The equation of state of the mass-imbalanced Hubbard model on the chain

Spin-½ electrons move on an infinite one-dimensional lattice. The bonds are j–(j+1). Each site has two bonds.

  H = Σ_bonds [−t↑ T↑_ij − t↓ T↓_ij] + Σ_sites U d_i,

with T↑_ij = c†_i↑ c_j↑ + h.c., T↓_ij = c†_i↓ c_j↓ + h.c., n_i = n_i↑ + n_i↓ and d_i = n_i↑ n_i↓. Here t↑ = 1, t↓ = 0.2 and U = 5. Let e(n) be the ground-state energy per site at n electrons per site. What do bounds on it prove about the chemical potential, the charge gap at n = 1 and phase separation?

Bounds are rounded outwards (lower ones down, upper ones up), and the lines' intercepts down; a tiny safety margin can shift even round values. Percentages come from the printed numbers.

Lower bounds come from Anderson's argument. In a symmetry-averaged state equivalent terms have equal means, so one cell of H − μ Σ n_i has the same mean as any cluster operator h with the same total coefficient for each type of term. That mean is at least the lowest level of h over all particle numbers. The coefficients are optimized on the sites 0 1 2 3, and then on 0 1 2 3 4 5 6, there with T_ij and S_i·S_j allowed on further pairs (T_ij = Σ_σ (c†_iσ c_jσ + h.c.) and S_i the spin at i), in 3 s a point. Upper bounds are from matrix-product states of bond dimension up to 56. The gap between the two is given relative to the energy that the upper bound gains over uncorrelated sites, filled at random so as to minimize just the on-site terms.

At n = 1, with sites numbered from 1 as listed, the coefficients on four sites, at μ = 2.37, round to
  h = −0.11(T↓_12 + T↓_34)/2 − 0.09 T↓_23 − 0.49(T↑_12 + T↑_34)/2 − 0.51 T↑_23 + 0.18(d_1 + d_4)/2 + 4.82(d_2 + d_3)/2 − 0.02(n_1 + n_4)/2 − 2.35(n_2 + n_3)/2.
With 0, 1, 2, … electrons the lowest levels are about 0.00, −1.72, −2.54, −2.592, −2.596, −2.52, −2.40, −1.52, 0.26. The proved minimum gives e ≥ −2.5958 + 2.37 = −0.2258. A separate certificate, not shown, has less rounded coefficients, and its own minimum over all particle numbers gives −0.2257.

The table's other lower bounds, including all those on 7 sites, come from separate certificates that are not shown. Unless stated otherwise, what follows uses the better lower bound in each row. Each certificate holds at every density, as a line of slope μ below e(n).
n | lower bound, 4 sites | lower bound, 7 sites | upper bound | uncorrelated sites | gap | the better bound's line
1/4 | −0.5001 | −0.4620 | −0.4501 | 0 | 2.6% | −0.0793 − 1.531n
1/3 | −0.5899 | −0.5659 | −0.5513 | 0 | 2.6% | −0.2386 − 0.982n
1/2 | −0.7072 | −0.6533 | −0.6366 | 0 | 2.6% | −0.6533
2/3 | −0.5929 | −0.5660 | −0.5513 | 0 | 2.7% | −1.2 + 0.951n
3/4 | −0.5207 | −0.4841 | −0.4501 | 0 | 7.6% | −1.2581 + 1.032n
1 | −0.2257 | −0.2066 | −0.2040 | 0 | 1.3% | −2.7086 + 2.502n
5/4 | 0.7293 | 0.7659 | 0.8448 | 1.2500 | 19% | −4.1941 + 3.968n
Exactly, e(0) = 0 and e(2) = 5.

Since e is convex, its slopes on either side of n lie between those of any chords to a lower and a higher density. The best chords give:
  n = 1/4: μ ≥ (−0.4620 − 0)/0.25 ≥ −1.85 and μ ≤ (−0.5513 + 0.4620)/(1/12) ≤ −1.07
  n = 1/3: μ ≥ (−0.5659 + 0.4501)/(1/12) ≥ −1.39 and μ ≤ (−0.6366 + 0.5659)/(1/6) ≤ −0.42
  n = 1/2: μ ≥ (−0.6533 + 0.5513)/(1/6) ≥ −0.62 and μ ≤ (−0.5513 + 0.6533)/(1/6) ≤ 0.62
  n = 2/3: μ ≥ (−0.5660 + 0.6366)/(1/6) ≥ 0.42 and μ ≤ (−0.2040 + 0.5660)/(1/3) ≤ 1.09
  n = 3/4: μ ≥ (−0.4841 + 0.5513)/(1/12) ≥ 0.80 and μ ≤ (−0.2040 + 0.4841)/0.25 ≤ 1.13
  n = 1: μ ≥ (−0.2066 + 0.5513)/(1/3) ≥ 1.03 and μ ≤ (0.8448 + 0.2066)/0.25 ≤ 4.21
  n = 5/4: μ ≥ (0.7659 + 0.2040)/0.25 ≥ 3.87 and μ ≤ (5 − 0.7659)/0.75 ≤ 5.65
The charge gap at n = 1, the jump of the slope, is at most 4.21 − 1.03 = 3.18. Chords cannot show that it is positive.

If two densities coexist, e is linear between them. That rules out these pairs, and any that enclose them:
  0 and 1/3: mixed with weights 1/4 and 3/4, they have energy at least −0.4245, but e(1/4) ≤ −0.4501;
  1/4 and 1/2: mixed with weights 2/3 and 1/3, they have energy at least −0.5258, but e(1/3) ≤ −0.5513;
  1/3 and 2/3: mixed with weights 1/2 and 1/2, they have energy at least −0.5660, but e(1/2) ≤ −0.6366;
  1/2 and 3/4: mixed with weights 1/3 and 2/3, they have energy at least −0.5405, but e(2/3) ≤ −0.5513;
  3/4 and 5/4: mixed with weights 1/2 and 1/2, they have energy at least 0.1409, but e(1) ≤ −0.2040;
  1 and 2: mixed with weights 3/4 and 1/4, they have energy at least 1.0950, but e(5/4) ≤ 0.8448.

At a given μ the density minimizes e − μn. A line a + sn and a trial value Φ of e − μn then require a + (s − μ)n ≤ Φ.
  At μ = −0.5 the state with n = 1/2 reaches −0.3866, so n ≥ (−0.3866 + 0.2386)/(−0.982 + 0.5) ≥ 0.30 and n ≤ (−0.3866 + 0.6533)/(0 + 0.5) ≤ 0.54.
  At μ = 0.5 the state with n = 1/2 reaches −0.8866, so n ≥ (−0.8866 + 0.6533)/(0 − 0.5) ≥ 0.46 and n ≤ (−0.8866 + 1.2000)/(0.951 − 0.5) ≤ 0.70.
  At μ = 2 the state with n = 1 reaches −2.2040, so n ≥ (−2.2040 + 1.2581)/(1.032 − 2) ≥ 0.97 and n ≤ (−2.2040 + 2.7086)/(2.502 − 2) ≤ 1.01.
  At μ = 3 the state with n = 1 reaches −3.2040, so n ≥ (−3.2040 + 2.7086)/(2.502 − 3) ≥ 0.99 and n ≤ (−3.2040 + 4.1941)/(3.968 − 3) ≤ 1.03.